Anticommutation bounds for Ising bonds with mixed axes on a rectified triangular prism

With Pauli matrices X, Y, Z on 9 sites, H is the sum of
XᵢXⱼ on i–j = 1–2, 1–6, 2–6, 4–8, 4–9, 8–9
ZᵢZⱼ on i–j = 1–3, 1–5, 2–3, 2–7, 3–4, 3–8, 4–5, 5–6, 5–9, 6–7, 7–8, 7–9
Bound its lowest eigenvalue E₀.

Bounds, including those on the stars' eigenvalues, are rounded outwards (lower ones down, upper ones up). Percentages come from the printed bounds.

The 18 terms alone give E₀ ≥ −18×1 = −18. If strings P anticommute in pairs, (Σ cP)² = Σ c². Split H into such groups, and add up their minima:
  X₁X₂ + Z₁Z₃ ≥ −√2
  X₁X₆ + Z₅Z₆ ≥ −√2
  X₂X₆ + Z₂Z₃ ≥ −√2
  X₄X₈ + Z₄Z₅ ≥ −√2
  X₄X₉ + Z₇Z₉ ≥ −√2
  X₈X₉ + Z₅Z₉ ≥ −√2
  the 6 terms left, one by one, ≥ −6
So E₀ ≥ −6×√2 − 6×1 ≥ −14.486.

Halving some terms between two groups does better:
  0.5X₁X₂ + Z₁Z₅ ≥ −√1.25
  0.5X₁X₂ + Z₂Z₇ ≥ −√1.25
  0.5X₁X₆ + Z₁Z₃ ≥ −√1.25
  0.5X₁X₆ + Z₅Z₆ ≥ −√1.25
  0.5X₂X₆ + Z₂Z₃ ≥ −√1.25
  0.5X₂X₆ + Z₆Z₇ ≥ −√1.25
  0.5X₄X₈ + Z₃Z₈ ≥ −√1.25
  0.5X₄X₈ + Z₄Z₅ ≥ −√1.25
  0.5X₄X₉ + Z₃Z₄ ≥ −√1.25
  0.5X₄X₉ + Z₅Z₉ ≥ −√1.25
  0.5X₈X₉ + Z₇Z₈ ≥ −√1.25
  0.5X₈X₉ + Z₇Z₉ ≥ −√1.25
So E₀ ≥ −12×√1.25 ≥ −13.417.

Or split H into stars, each with half of each of one site's bonds. Their lowest eigenvalues are at least −1.415 for {1,2,4,6,8,9} and −2 for {3,5,7}, so E₀ ≥ −14.49.

From above, take a stabilizer state with Z₁Z₃ = Z₁Z₅ = Z₂Z₃ = Z₂Z₇ = Z₃Z₄ = Z₃Z₈ = Z₅Z₆ = Z₅Z₉ = −1. Then Z₄Z₅ = Z₁Z₃·Z₁Z₅·Z₃Z₄ = −1, Z₆Z₇ = Z₁Z₃·Z₁Z₅·Z₂Z₃·Z₂Z₇·Z₅Z₆ = −1, Z₇Z₈ = Z₂Z₃·Z₂Z₇·Z₃Z₈ = −1 and Z₇Z₉ = Z₁Z₃·Z₁Z₅·Z₂Z₃·Z₂Z₇·Z₅Z₉ = −1. The other 6 terms average 0, as each anticommutes with one of these (X₁X₂ with Z₁Z₃, X₁X₆ with Z₁Z₃, X₂X₆ with Z₂Z₃, X₄X₈ with Z₃Z₄, X₄X₉ with Z₃Z₄, X₈X₉ with Z₃Z₈). So E₀ ≤ −12×1 = −12.

Diagonalization certifies −12.58301 ≤ E₀ ≤ −12.58300. Relative to that upper bound, the groups are 6.6% off, the stars 15% and the stabilizer state 4.6%. A moment bound minimizes ⟨H⟩ requiring only ⟨O†O⟩ ≥ 0, for O in the span of 1 and:
  the 27 single Paulis (8 moments after symmetry): E₀ ≥ −15.001, 19% off
  the 18 terms, knowing only which anticommute (Lovász): E₀ ≥ −13.417, 6.6% off
  the terms, with their true products (17 moments): E₀ ≥ −12.597, 0.11% off
  + all strings on a site or bond (48 moments, 0.1 s): E₀ ≥ −12.58301, <0.001% off
  + products of touching terms (70 moments, 0.2 s): E₀ ≥ −12.58301, <0.001% off
  + products of any two terms (136 moments, 1 s): E₀ ≥ −12.58301, <0.001% off

Uncertified means of each type of term:
term | Lovász | last relaxation | a ground state
XX | −0.447 | −0.171 | −0.171
ZZ | −0.894 | −0.963 | −0.963